Extending a lower bound as orbitals are added: 8 electrons in 6 orbitals of sulfur dioxide

Sulfur dioxide (O₂S, SMILES O=S=O, with its heavy atoms numbered from the left). It lies in the yz plane. Bond lengths in Å: O1–S, S–O3 1.43. We keep 8 electrons in 6 localized RHF/def2-SVP orbitals, and freeze the other 24. Filled in the mean field: 1 = σ(O1–S), 2 = πx(O1–S), 3 = πx(S–O3), 4 = p(O3). Empty: 5 = πx*(O1–S–O3), 6 = σ*(O1–S).

Let a_p and b_p remove an up and a down electron from orbital p, and E_pq = a_p†a_q + b_p†b_q. Then H = Σ h_pq E_pq + ½ Σ (pq|rs) (E_pq E_rs − δ_qr E_ps) is defined by these rounded integrals, with h_pq = h_qp and (pq|rs) = (qp|rs) = (rs|pq). Any others are set to zero. That can drop small repulsion integrals, apart from their mean field, which we add to h. With that and the rounding, this H is only a model of the active space. Energies are in millihartree.
h11 = −4429, h22 = −3385, h33 = −3453, h44 = −3506, h55 = −3026, h66 = −2916, h14 = −6, h16 = −193, h23 = −3, h25 = −106, h35 = −179, h46 = −55
(11|11) = 870, (11|22) = 625, (11|33) = 297, (11|44) = 280, (11|55) = 440, (11|66) = 619, (22|22) = 599, (22|33) = 267, (22|44) = 249, (22|55) = 412, (22|66) = 493, (33|33) = 599, (33|44) = 590, (33|55) = 412, (33|66) = 339, (44|44) = 720, (44|55) = 390, (44|66) = 335, (55|55) = 430, (55|66) = 420, (66|66) = 522
(12|12) = 74, (13|13) = 2, (14|14) = 5, (15|15) = 14, (16|16) = 137, (23|23) = 13, (25|25) = 108, (26|26) = 28, (34|34) = 29, (35|35) = 108, (36|36) = 7, (45|45) = 10, (46|46) = 40, (56|56) = 25
(11|14) = −31, (11|16) = 127, (11|23) = −3, (11|25) = 95, (11|35) = −67, (11|46) = −58, (22|14) = −21, (22|16) = 107, (22|23) = −14, (22|25) = 124, (22|35) = −60, (22|46) = −42, (33|14) = 8, (33|16) = −37, (33|23) = −14, (33|25) = −60, (33|35) = 124, (33|46) = 64, (44|14) = 7, (44|16) = −33, (44|23) = −22, (44|25) = −52, (44|35) = 147, (44|46) = 103, (55|14) = −2, (55|16) = 7, (55|23) = 2, (55|25) = −2, (55|35) = −2, (66|14) = −13, (66|16) = 60, (66|23) = 2, (66|25) = 42, (66|35) = −41, (66|46) = −32
(12|15) = 12, (12|26) = 10, (12|34) = 3, (12|36) = −11, (12|45) = −5, (12|56) = 34, (13|15) = −4, (13|26) = −6, (13|36) = −2, (13|56) = 3, (14|16) = −22, (14|23) = 4, (14|25) = −15, (15|24) = −3, (15|26) = 19, (15|36) = 2, (16|23) = −23, (16|25) = 92, (16|35) = −3, (16|46) = −12, (23|25) = −25, (23|35) = −25, (23|46) = −10, (24|26) = −4, (24|34) = −3, (24|36) = −2, (24|45) = −2, (25|35) = −11, (25|46) = −15, (26|34) = −3, (26|36) = 3, (26|56) = −2, (34|36) = 4, (34|45) = 13, (34|56) = 8, (35|46) = 53, (36|45) = 6, (36|56) = −8, (45|56) = −2

We have numbered the empty orbitals roughly in order of falling occupation, from a preliminary diagonalization of the whole active space. We begin with orbitals 1 to 5, dropping every term of H that has another, and then bring back orbital 6. H, E₀, the operators and the sums over orbitals always refer to the orbitals kept so far.

E₀ is the lowest energy of this finite-basis H for 8 electrons with total spin 0. ⟨H⟩ is linear in the moments γ_pq = ⟨E_pq⟩ and Γ(pq|rs) = ⟨E_pq E_rs⟩ − δ_qr γ_ps, the spin-free one- and two-electron reduced density matrices (RDMs). As H is real, we can take the state to be real, with γ_pq = γ_qp and Γ(pq|rs) = Γ(rs|pq) = Γ(qp|sr). Minimizing ⟨H⟩ over all values of the moments that meet a chosen set of necessary conditions is a semidefinite program, and gives a lower bound (the variational 2-RDM method, or bootstrap).

Our operators are the excitations E_pq, the triplet excitations M_pq = √6 b_p†a_q, the singlet pairs S_pq = b_q a_p + b_p a_q, the triplet pairs T_pq = √6 a_q a_p, the hole pairs S† and T†, and c_p = √2 a_p and c†. The square roots only clear fractions. Averaging a state over all directions of its spin leaves γ and Γ unchanged, so we always do so, for trial states too. Then γ and Γ determine the averages of our operators' products. Normal ordering gives
⟨E_pq†E_rs⟩ = δ_pr γ_qs + Γ(qp|rs)
⟨M_pq†M_rs⟩ = 3δ_pr γ_qs − Γ(qp|rs) − 2Γ(qs|rp)
⟨T_pq†T_rs⟩ = Γ(pr|qs) − Γ(ps|qr)
For holes, add 2δ_pq w_rs + 2δ_rs w_pq − δ_ps w_rq − δ_rq w_ps to each Γ(pq|rs), where w = δ − γ.

The N-representability conditions that we impose are:
- Sum rules, two for the number of electrons and one for the total spin: Σ γ_pp = 8, Σ_r Γ(pq|rr) = 7γ_pq and Σ_r Γ(pr|rq) = −2γ_pq.
- Box bounds: 0 ≤ γ_pp ≤ 2, 0 ≤ Γ(pp|qq) ≤ 4, and any other γ is within ±1 and Γ within ±2.
- ⟨A†A⟩ ≥ 0 for each single operator A above.
- The square O†O has ⟨O†O⟩ ≥ 0 for every real combination O of the operators in a chosen basis, so that their moment matrix ⟨A†B⟩ is positive semidefinite. It has a block for each type of operator, and the constant 1 counts as type E. Complete blocks give the P (S, T), Q (S†, T†) and G (E, M) conditions. With only two holes, as at the start, Q alone would already be exact.

This H is small enough to diagonalize, so we do that first. To make a trial state, we take the main kets of the exact lowest state, and optimize and round their amplitudes. This trial state, which we don't normalize, gives an upper bound. In its kets, pq creates the singlet pair a_p†b_q† + a_q†b_p†, and pp creates a_p†b_p†.
ψ = 100|11 22 33 44⟩ − 13|11 22 44 55⟩ − 13|11 33 44 55⟩ − 5|11 23 44 55⟩ − 4|11 22 35 44⟩ − 3|11 25 33 44⟩
Its energy is U ≈ −17801.745, and its correlation energy, counted from its first ket, is 30. The orbitals hold 2.00, 1.96, 1.96, 2.00 and 0.08 electrons. By the gap we mean U minus the lower bound, and by a gain or loss a rise or fall of the lower bound. We also solve with complete blocks beforehand, and use that bound and E₀ to judge our progress and decide when to stop.

We start with the operators that act only within orbitals {1, 2, 3, 5} or {4}:
Complete blocks: c, c†
Block E: all but E14, E24, E34, E41, E42, E43, E45 and E54
Block M: all but M14, M24, M34, M41, M42, M43, M45 and M54
Block S: all but S14, S24, S34 and S45
Block S†: all but S14†, S24†, S34† and S45†
Block T: all but T14, T24, T34 and T45
Block T†: all but T14†, T24†, T34† and T45†
The bound is then −18310.

At each step we look for single operators or small groups that would rule out the current minimizer, and shortlist them, mainly by cheap estimates that use ψ. We try each candidate by solving again, and keep the one that raises the bound most per operator. Those that we show or work through are picked afterwards: the winner, and a sample that favours large gains and violations. Choices are made before rounding, and ties or very near ties are broken arbitrarily. Gains, losses and computed bounds follow from the rounded gaps, so a very small gain or loss shows as zero. Moments, matrix entries, weights and other diagnostics are each rounded from unrounded values, so they can disagree in the last digits, or show as zero when small. Numbers are computed in floating point unless they are called proved. Proved bounds are rounded outwards, and the windows between them come from the printed numbers, as do percentages. By the minimizer we mean the optimal moments, taken near their analytic centre if they aren't unique.

The dual solution is a certificate: it writes ⟨H⟩ as the bound plus nonnegative terms, such as weighted squares. A term's slack is its value in ψ, so the slacks add up to the gap and show where the bound, or ψ, falls short. In a tight certificate, an operator's square can therefore have a large weight only if the operator nearly annihilates ψ. A certificate's split into squares isn't unique, so squares that we quote in different places can come from different splits. In tables, O combines the new operators, and perhaps some already in the basis, so that its square has a negative average at the minimizer.

Step 1. The gap is 508. We try 28 candidates, and show 8.
Terms with most slack, taking at most one from each block: 58(2 − Γ(11|14)) has 116; 38(2 − Γ(14|22)) has 76; 30(2 − Γ(14|25)) has 60.
The off-diagonal moments that lower the minimizer's energy most, relative to ψ, are Γ(11|14) = 2 (0.00 in ψ; coefficient −62 in ⟨H⟩, counting every term with this moment), Γ(14|22) = 2 (0.00 in ψ; coefficient −42 in ⟨H⟩), Γ(14|25) = 2 (0.00 in ψ; coefficient −30 in ⟨H⟩) and Γ(14|52) = 2 (0.00 in ψ; coefficient −30 in ⟨H⟩).
add | O | ⟨O†O⟩ | in ψ | gain
E14 | E14 − 0.7 E11 + 0.7 E44 | −5.6 | 0 | 419
E41 | E41 − 0.7 E11 + 0.7 E44 | −5.6 | 0 | 418
M14 | M14 − M44 | −12 | 0 | 218
M41 | M41 − M44 | −12 | 0 | 217
S24 | S15 − 0.8 S24 | −5.1 | 1.3 | 51
S14† | S14† + S44† | −8.0 | 0 | 176
S24† | S13† + S24† | −8.0 | 0 | 64
T24† | T12† + T24† | −4.0 | 0 | 0
We keep E14, which moves an electron from p(O3) to σ(O1–S). Since E14 puts an electron into the nearly full σ(O1–S), it nearly annihilates ψ, and its square averages to about 0 there. The new certificate has E14 in the square of E14 + 0.08 E33 − 0.03 E25 − 0.38 + …, with weight 459, and its cross terms with E14 supply all of the coefficient −30 of Γ(14|52) in ⟨H⟩.

Step 2. The gap is 88.9. We try 31 candidates, and show 7.
Slack in each block or other part of the certificate, leaving out any that rounds to zero: box bounds 88, E 1.
Terms with most slack: 10(2 − Γ(12|45)) has 20; 10(2 − Γ(12|54)) has 20.
Off the diagonal, the energy is lowered most by Γ(12|45) = 2 (0.00 in ψ; coefficient −10 in ⟨H⟩), Γ(12|54) = 2 (0.00 in ψ; coefficient −10 in ⟨H⟩), Γ(12|34) = −2 (0.00 in ψ; coefficient 6 in ⟨H⟩) and Γ(12|43) = −2 (0.00 in ψ; coefficient 6 in ⟨H⟩).
add | O | ⟨O†O⟩ | in ψ | gain
E45 | E12 − E45 | −4.0 | 0 | 39.9
E54 | E12 − 0.6 E54 | −1.7 | 0.69 | 36.9
M41 | M25 + M41 | −8.0 | 0.11 | 43.5
M42 | M31 − M42 | −7.9 | 0.12 | 47.8
M45 | M21 + M45 | −12 | 0.1 | 37.7
S24† | S13† + S24† | −4.0 | 0 | 31.9
T24† | T15† − T24† | −4.0 | 0 | 32.0
We keep M42, which moves an electron from πx(O1–S) to p(O3) and flips its spin. Since M42 puts an electron into the nearly full p(O3), it nearly annihilates ψ, and its square averages to about 0 there. The new certificate has M42 in the square of M42 + 0.05 M15 + 0.04 M51 − 0.03 M31, with weight 59, and its cross terms with M42 supply all of the coefficient −10 of Γ(12|45) in ⟨H⟩.

Step 3. The gap is 41.1. We try 26 candidates, and show 9.
Terms with most slack: 10(2 − Γ(12|54)) has 20; 6.0(2 + Γ(12|34)) has 12; 3.0(2 − Γ(13|42)) has 6.
(a) The minimizer has Γ(12|54) = 2 (0.00 in ψ; coefficient −10 in ⟨H⟩), γ22 = 1.96, γ55 = 0.09, Γ(12|21) = −1.96 and Γ(45|54) = −0.08. For O = E12 − E45,
⟨O†O⟩ = [γ22 + Γ(12|21)] + [γ55 + Γ(45|54)] − 2Γ(12|54) = 0.00 + 0.01 − 4.00 = −3.99, against 0 in ψ.
Adding E45 would constrain Γ(12|54), whose box-bound term has slack 20.0. It gains 21.7.
(b) The minimizer has Γ(15|42) = 2 (0.00 in ψ; coefficient −6 in ⟨H⟩), Γ(12|45) = −0.88 (0.00 in ψ; coefficient −10 in ⟨H⟩), Γ(11|44) = 3.99, Γ(14|41) = −2.00, Γ(22|55) = 0.09 and Γ(25|52) = −0.04. For O = T25 + 0.4 T14,
⟨O†O⟩ = [Γ(22|55) − Γ(25|52)] + 0.16[Γ(11|44) − Γ(14|41)] + 0.8[Γ(12|45) − Γ(15|42)] = 0.13 + 0.96 − 2.30 = −1.21, against 1.1 in ψ.
Adding T14 would constrain Γ(13|42) and Γ(15|42), whose box-bound terms have slack 6.0 + 2.0 = 8.0. It gains 1.4.
Gains from other candidates: E34 → 17.7; M14 → 32.2; M34 → 17.2; M41 → 31.3; S24† → 32.1; T24 → 6.8; T24† → 32.2.
We keep M14, which moves an electron from p(O3) to σ(O1–S) and flips its spin.

Steps 4 and 5, showing only what we keep:
step | gap | add | O | ⟨O†O⟩ | in ψ | gain
4 | 8.88 | S14† | S14† − S25† | −2.2 | <0.01 | 8.23
5 | 0.651 | E45 | E45 − 0.9 E21 | −0.27 | 0.032 | 0.471

With 5 operators added, the gap is 0.180. We stop here, and accept this gap against the 0.090 that complete blocks would leave. We try removing each operator in turn, and drop 39 that add little. We keep these, with a gap of 0.185:
Block E: 1, E12, E13, E14, E21, E22, E23, E25, E32, E33, E35, E45
Block M: all but M11, M24, M33, M34, M41, M43, M45, M51, M54 and M55
Block S†: all but S24†, S34† and S45†
Block T†: all but T14†, T24†, T34† and T45†

The sum-of-squares certificate for the conditions that we chose, rounded to rational numbers and verified in exact arithmetic, proves E₀ ≥ −17801.931.

With the trial state, we have proved −17801.931 ≤ E₀ ≤ −17801.745, a window of 0.186, or 0.62% of ψ's correlation energy. Our earlier diagonalization gave E₀ ≈ −17801.836, so the lower bound is off by 0.095 and the upper by 0.091.

Now bring back orbital 6, σ*(O1–S). That can lower E₀, so the last lower bound need not hold.

As before, we first diagonalize H, solve with complete blocks, and make a trial state:
ψ = 500|11 22 33 44⟩ − 63|11 22 44 55⟩ − 63|11 33 44 55⟩ − 24|22 33 44 66⟩ − 23|11 23 44 55⟩ − 21|11 25 33 44⟩ − 17|11 22 35 44⟩ − 17|11 22 35 46⟩ − 16|16 25 33 44⟩ − 10|11 22 33 66⟩ − 10|11 33 44 66⟩ − 8|11 22 46 55⟩ + 8|11 25 33 46⟩ − 7|11 22 33 46⟩ + 7|12 33 44 56⟩ − 7|16 33 44 55⟩ + 5|11 33 46 55⟩ − 4|11 22 33 55⟩ − 4|11 23 46 55⟩ − 4|16 23 44 55⟩ + 4|22 44 55 66⟩ + 4|33 44 55 66⟩ − 3|11 22 35 66⟩ − 3|14 22 33 66⟩ + 3|16 22 44 55⟩ + 2|11 22 34 56⟩ + 2|11 25 33 66⟩ + 2|16 22 35 44⟩ + 2|22 35 44 66⟩ − |25 33 44 66⟩
Its energy is U ≈ −17830.880, and its correlation energy, counted from its first ket, is 59. The orbitals hold 1.99, 1.95, 1.96, 1.99, 0.09 and 0.02 electrons.

With the basis that we have, the bound is −25132.

No operator in the basis acts on the new orbital yet. So for as long as box bounds account for over 30% of the gap, we try whole classes of operators that do, and keep the class that gains most per operator if it closes at least a fifth of the gap. The gap is 7301.
Terms with most slack: 301(2 − Γ(35|66)) has 601; 201(2 + Γ(44|46)) has 397; 184(2 + Γ(16|52)) has 373.
Off the diagonal, the energy is lowered most by Γ(35|44) = −1.99 (−0.12 in ψ; coefficient 294 in ⟨H⟩), Γ(11|16) = −2 (0.01 in ψ; coefficient 254 in ⟨H⟩), Γ(16|22) = −2 (0.00 in ψ; coefficient 214 in ⟨H⟩) and Γ(44|46) = −2 (−0.02 in ψ; coefficient 206 in ⟨H⟩).
add | gain
E16, E26, E36, E46, E56 | 2995
E16, E26, E36, E46, E56, E61, E62, E63, E64, E65, E66 | 5351
E61, E62, E63, E64, E65 | 2476
M16, M26, M36, M46, M56 | 2957
M16, M26, M36, M46, M56, M61, M62, M63, M64, M65, M66 | 5184
M61, M62, M63, M64, M65 | 2497
S16, S26, S36, S46, S56, S66 | 438
S16†, S26†, S36†, S46†, S56†, S66† | 3221
T16, T26, T36, T46, T56 | 800
T16†, T26†, T36†, T46†, T56† | 259
We keep E16, E26, E36, E46 and E56.

The gap is 4306.
Off the diagonal, the energy is lowered most by Γ(35|44) = −2 (−0.12 in ψ; coefficient 294 in ⟨H⟩), Γ(11|16) = −2 (0.01 in ψ; coefficient 254 in ⟨H⟩) and Γ(44|46) = −2 (−0.02 in ψ; coefficient 206 in ⟨H⟩).
add | gain
E61, E62, E63, E64, E65 | 1332
E61, E62, E63, E64, E65, E66 | 2356
M16, M26, M36, M46, M56 | 1554
M16, M26, M36, M46, M56, M61, M62, M63, M64, M65, M66 | 3103
M61, M62, M63, M64, M65 | 1534
S16, S26, S36, S46, S56, S66 | 334
S16†, S26†, S36†, S46†, S56†, S66† | 2593
T16, T26, T36, T46, T56 | 163
T16†, T26†, T36†, T46†, T56† | 396
We keep S16†, S26†, S36†, S46†, S56† and S66†.

The gap is 1713.
Terms with most slack: 127(2 + Γ(35|44)) has 239; 113(2 + Γ(16|25)) has 209; 106(2 + Γ(35|46)) has 198.
Off the diagonal, the energy is lowered most by Γ(35|44) = −2 (−0.12 in ψ; coefficient 294 in ⟨H⟩), Γ(16|25) = −2 (−0.15 in ψ; coefficient 184 in ⟨H⟩) and Γ(35|46) = −2 (−0.13 in ψ; coefficient 106 in ⟨H⟩).
add | gain
E61, E62, E63, E64, E65 | 683
E61, E62, E63, E64, E65, E66 | 1243
M16, M26, M36, M46, M56 | 605
M16, M26, M36, M46, M56, M61, M62, M63, M64, M65, M66 | 898
M61, M62, M63, M64, M65 | 430
S16, S26, S36, S46, S56, S66 | 85
T16, T26, T36, T46, T56 | 181
T16†, T26†, T36†, T46†, T56† | 538
We keep E61, E62, E63, E64, E65 and E66.

If a square averages to −v at the minimizer, forcing it up to zero should raise the bound by about kv²/2, where k is its stiffness. A new operator often gains more than that, since it allows other squares too. One extra solve gives the stiffness of every square: 1/k = gᵀ(∇²Φ)⁻¹g, where g is the gradient of that average with respect to the independent moments, and Φ = −μ Σ log det is the interior-point solver's barrier, summed over the blocks and scalar inequalities, at the central path's point with μ = gap/200. These estimates can be a poor guide, so we leave them out at steps where box bounds account for much of the gap, and out of a step's table, or its set of worked examples, if that has an estimate far above the gap.

Step 1. The gap is 470. We try 31 candidates, and show 9.
Terms with most slack: the square of M44 − 0.76 M53 + 0.39 M52 + 0.38 M23 + … with weight 27 has 116; the square of E64 − 0.95 E66 + 0.94 E35 − 0.91 E25 + … with weight 42 has 98.
(a) The minimizer has Γ(16|44) = 1.11 (0.02 in ψ; coefficient −66 in ⟨H⟩) and Γ(35|44) = −1.13 (−0.12 in ψ; coefficient 294 in ⟨H⟩). For A = E44, B = E16, C = E22 and D = E35,
⟨A†A⟩ = γ44 + Γ(44|44) = 2.33
⟨A†B⟩ = Γ(16|44) = 1.11, ⟨B†B⟩ = γ66 + Γ(16|61) = 0.64
⟨A†C⟩ = Γ(22|44) = 2.56, ⟨B†C⟩ = Γ(16|22) = −0.72, ⟨C†C⟩ = γ22 + Γ(22|22) = 3.60
⟨A†D⟩ = Γ(35|44) = −1.13, ⟨B†D⟩ = Γ(16|53) = −0.12, ⟨C†D⟩ = Γ(22|35) = 0.82, ⟨D†D⟩ = γ55 + Γ(35|53) = 0.80
So O = A − 0.8B − 0.8C + 0.8D has ⟨O†O⟩ = −3.9, against 0.22 in ψ.
Adding E44 would give the enlarged matrix the lowest eigenvalue −2.1, whose eigenvector's square has stiffness 160, which suggests a gain of 353. It gains 267.
(b) The minimizer has Γ(26|43) = 2 (0.00 in ψ; coefficient −6 in ⟨H⟩) and Γ(34|65) = −2 (−0.01 in ψ; coefficient 16 in ⟨H⟩). For A = M64, B = M23 and C = M53,
⟨A†A⟩ = 3γ44 − 2Γ(44|66) − Γ(46|64) = 2.18
⟨A†B⟩ = −Γ(23|46) − 2Γ(26|43) = −3.97, ⟨B†B⟩ = 3γ33 − 2Γ(22|33) − Γ(23|32) = 0.29
⟨A†C⟩ = −2Γ(34|65) − Γ(35|64) = 4.24, ⟨B†C⟩ = −Γ(23|35) − 2Γ(25|33) = 0.16, ⟨C†C⟩ = 3γ33 − 2Γ(33|55) − Γ(35|53) = 1.80
So O = A + 0.9B − 0.7C has ⟨O†O⟩ = −10, against 8.6 in ψ.
Adding M64 would give eigenvalue −6.8 and stiffness 5.1, so we expect 118. It gains 87.
Gains from other candidates: E15 → 67; E34 → 62; E53 → 146; M46 → 96; M51 → 12; S34, S36 and S45 → 86; S24† → 47.
We keep E44, which counts the electrons in p(O3). The new certificate has E44 in the square of E35 + 0.98 E44 − 0.21 E25 − 1.84 + …, with weight 183, and its cross terms with E44 supply −75 of the coefficient −104 of Γ(25|44) in ⟨H⟩.

Step 2. The gap is 202.5. We try 29 candidates, and show 8.
Off the diagonal, the energy is lowered most by Γ(16|25) = −0.72 (−0.15 in ψ; coefficient 184 in ⟨H⟩), Γ(35|46) = −0.70 (−0.13 in ψ; coefficient 106 in ⟨H⟩), Γ(33|46) = −0.43 (−0.05 in ψ; coefficient 128 in ⟨H⟩) and γ35 = 0.08 (−0.06 in ψ; coefficient −358 in ⟨H⟩).
add | O | ⟨O†O⟩ | in ψ | gain
E34 | E34 − 0.7 E26 + 0.7 E56 | −5.4 | 0.03 | 76.2
E43 | E26 − E43 | −3.9 | 0.01 | 69.8
M46 | M35 − M46 | −7.7 | 0.10 | 86.6
M62 | M42 + 0.2 M62 | −0.25 | 0.28 | 7.9
M64 | M22 + M32 + 0.9 M64 | −8.8 | 4.9 | 47.3
S36, S45 | S36 + 0.9 S45 | −3.2 | 0.10 | 29.8
S24† | S24† − S36† | −3.8 | 0.03 | 43.5
S34† | S34† − 0.9 S26† | −3.4 | 0.04 | 52.5
We keep M46, which moves an electron from σ*(O1–S) to p(O3) and flips its spin. The new certificate has M46 in the square of M46 + 0.12 M14 − 0.06 M53 − 0.05 M35 + …, with weight 76, and its cross terms with M46 supply all of the coefficient 16 of Γ(34|65) in ⟨H⟩.

Step 3. The gap is 115.9. We try 31 candidates, and show 6.
Slack by part: box bounds 4, single operators 2, E 81, M 8, S† 19, T† 2.
Off the diagonal, the energy is lowered most by Γ(16|25) = −0.71 (−0.15 in ψ; coefficient 184 in ⟨H⟩), Γ(35|46) = −0.64 (−0.13 in ψ; coefficient 106 in ⟨H⟩), Γ(33|46) = −0.43 (−0.05 in ψ; coefficient 128 in ⟨H⟩) and γ35 = 0.07 (−0.06 in ψ; coefficient −358 in ⟨H⟩).
add | lowest eigenvector of the enlarged matrix | eigenvalue −v | eigenvector's square in ψ | k | kv²/2 | gain
E42 | 0.7 E42 + 0.7 E36 − 0.03 E62 + … | −2.0 | 0.01 | 4.8 | 10 | 5.0
E52 | 0.7 E16 + 0.4 E52 + 0.4 E25 − 0.3 E46 + … | −0.38 | 0.19 | 440 | 32 | 56.9
E53 | 0.8 E46 + 0.4 E53 + 0.3 E35 − 0.1 E16 + … | −0.26 | 0.15 | 460 | 16 | 35.5
M36 | 0.7 M36 + 0.7 M42 + … | −1.9 | 0.02 | 4.6 | 8.3 | 4.0
M62 | 0.8 M15 + 0.5 M42 − 0.2 M62 − 0.09 M31 + … | −0.16 | 0.12 | 300 | 3.8 | 6.1
T12, T34, T56 | T56 − 0.2 T12 + 0.1 T34 | −0.33 | 0.31 | 130 | 7.1 | 11.0
We keep E52, which moves an electron from πx(O1–S) to πx*(O1–S–O3). The new certificate has E52 in the square of E16 + 0.64 E25 + 0.23 E52 + 0.41 + …, with weight 213, and its cross terms with E52 supply 97 of the coefficient 184 of Γ(16|25) in ⟨H⟩.

Step 4. The gap is 59.0. We try 29 candidates, and show 11.
Slack by part: box bounds 4, single operators 3, E 37, M 3, S† 11, T† 1.
(a) The minimizer has Γ(35|46) = −0.61 (−0.13 in ψ; coefficient 106 in ⟨H⟩), γ33 = 1.83, γ66 = 0.05, Γ(35|53) = −0.02 and Γ(46|64) = 0.01. For O = E46 + 0.3 E53,
⟨O†O⟩ = [γ66 + Γ(46|64)] + 0.09[γ33 + Γ(35|53)] + 0.6Γ(35|46) = 0.060 + 0.163 − 0.366 = −0.143, against 0.11 in ψ.
Adding E53 would give eigenvalue −0.23 and stiffness 480, so we expect 13. It gains 31.3.
(b) The minimizer has Γ(24|36) = −2 (0.00 in ψ; coefficient −4 in ⟨H⟩), Γ(26|34) = 1.99 (0.00 in ψ; coefficient −6 in ⟨H⟩), Γ(22|33) = 3.57, Γ(23|32) = −1.78 and Γ(44|66) = 0.05. For O = T46 + 0.5 T23,
⟨O†O⟩ = [Γ(44|66) − Γ(46|64)] + 0.25[Γ(22|33) − Γ(23|32)] + [Γ(24|36) − Γ(26|34)] = 0.04 + 1.34 − 3.99 = −2.61, against 1.5 in ψ.
Adding T23 and T46 would give eigenvalue −2.1 and stiffness 2.9, so we expect 6.4. They gain 3.6.
(c) The minimizer has Γ(24|36) = −2 (0.00 in ψ; coefficient −4 in ⟨H⟩) and Γ(26|34) = 1.99 (0.00 in ψ; coefficient −6 in ⟨H⟩). For A = T23† and B = T46†,
⟨A†A⟩ = 6 − 3γ22 − 3γ33 + Γ(22|33) − Γ(23|32) = 0.00
⟨A†B⟩ = Γ(24|36) − Γ(26|34) = −3.99, ⟨B†B⟩ = 6 − 3γ44 − 3γ66 + Γ(44|66) − Γ(46|64) = 0
So O = A + B has ⟨O†O⟩ = −8.0, against less than 0.01 in ψ.
Adding T46† would give eigenvalue −4.0 and stiffness 2.0, so we expect 16. It gains 4.6.
Gains from other candidates: E42 → 4.6; E43 → 5.2; M36 → 4.0; M41 → 0.7; M62 → 0.9; S34 and S56 → 1.7; S34† → 9.1; T45† → 0.7.
We keep E53, which moves an electron from πx(S–O3) to πx*(O1–S–O3). The new certificate has E53 in the square of E46 + 0.96 E35 + 0.26 E53 − 1.83 + …, with weight 112, and its cross terms with E53 supply 59 of the coefficient 106 of Γ(35|46) in ⟨H⟩.

Steps 5 to 12, showing only what we keep:
step | gap | add | O | ⟨O†O⟩ | in ψ | gain
5 | 27.67 | E11 | E46 − 0.9 E11 + 0.9 E44 + 0.1 E53 | −0.069 | 0.024 | 7.45
6 | 20.22 | E34 | E34 − 0.6 E62 | −1.6 | 0.74 | 6.09
7 | 14.13 | S34† | S34† + 0.7 S12† + 0.1 S56† | −0.048 | 0.0011 | 1.44
8 | 12.69 | S45† | S45† + 0.9 S12† | −0.068 | 0.0082 | 1.62
9 | 11.07 | E41 | E41 − 0.9 E25 − 0.1 E52 − 0.1 E61 | −0.045 | 0.020 | 0.61
10 | 10.46 | E42 | E36 + E42 | −0.28 | 0.010 | 0.52
11 | 9.94 | T26†, T34†, T45† | T15† − 0.8 T45† + 0.7 T34† + 0.6 T26† | −0.10 | 0.009 | 1.39
12 | 8.55 | T56† | T34† + 0.06 T56† | −0.017 | 0.0062 | 1.80

With 31 operators added, the gap is 6.75. We stop here to keep the program small. We try removing each operator in turn, and drop 16 that add little. We keep these, with a gap of 7.13:
Block E: all but E15, E24, E31, E43, E51, E54, E55 and E63
Block M: M14, M44
Block S†: all but S24†
Block T†: all but T14†, T16†, T23†, T24†, T36† and T46†

The sum-of-squares certificate for the conditions that we chose, rounded to rational numbers and verified in exact arithmetic, proves E₀ ≥ −17838.02. These are some of its main squares:
weight | operator | slack
455 | E16 + 0.27 E25 + 0.16 E11 − 0.34 + … | 0.6
167 | E35 + 0.33 E46 + 0.22 E44 − 0.29 + … | 0.4
112 | S33† + 0.42 S35† + 0.13 S55† − 0.11 S25† + … | 0.1
95 | E25 + 0.47 E11 + 0.33 E32 − 1.11 + … | 0.4
85 | S22† + 0.35 S25† − 0.32 S35† + 0.14 S55† + … | 0.3
To see why S33† and S55† go together, note that S33†|11 22 44 55⟩ = S55†|11 22 33 44⟩. These kets have amplitudes −63 and 500 in ψ, so they cancel in S33† + 0.13 S55†. Its square averages to 0.0028 in ψ, against 0.062 for S33† alone.
Note that S22†|11 33 44 55⟩ = S55†|11 22 33 44⟩. These kets have amplitudes −63 and 500 in ψ, so they cancel in S22† + 0.13 S55†. Its square averages to 0.0036 in ψ, against 0.064 for S22† alone.

With the trial state, we have proved −17838.02 ≤ E₀ ≤ −17830.87, a window of 7.15, or 12% of ψ's correlation energy. Our earlier diagonalization gave E₀ ≈ −17831.23, so the lower bound is off by 6.79 and the upper by 0.36.

Here is a summary, with the gaps that complete blocks would leave, alone and with the T1 and T2 conditions (⟨O†O + OO†⟩ ≥ 0 for every cubic O):
orbitals | operators kept | gap | with P, Q and G | with T1 and T2 too
5 | 45 | 0.185 | 0.090 | 0.090
6 | 60 | 7.13 | 2.557 | 0.407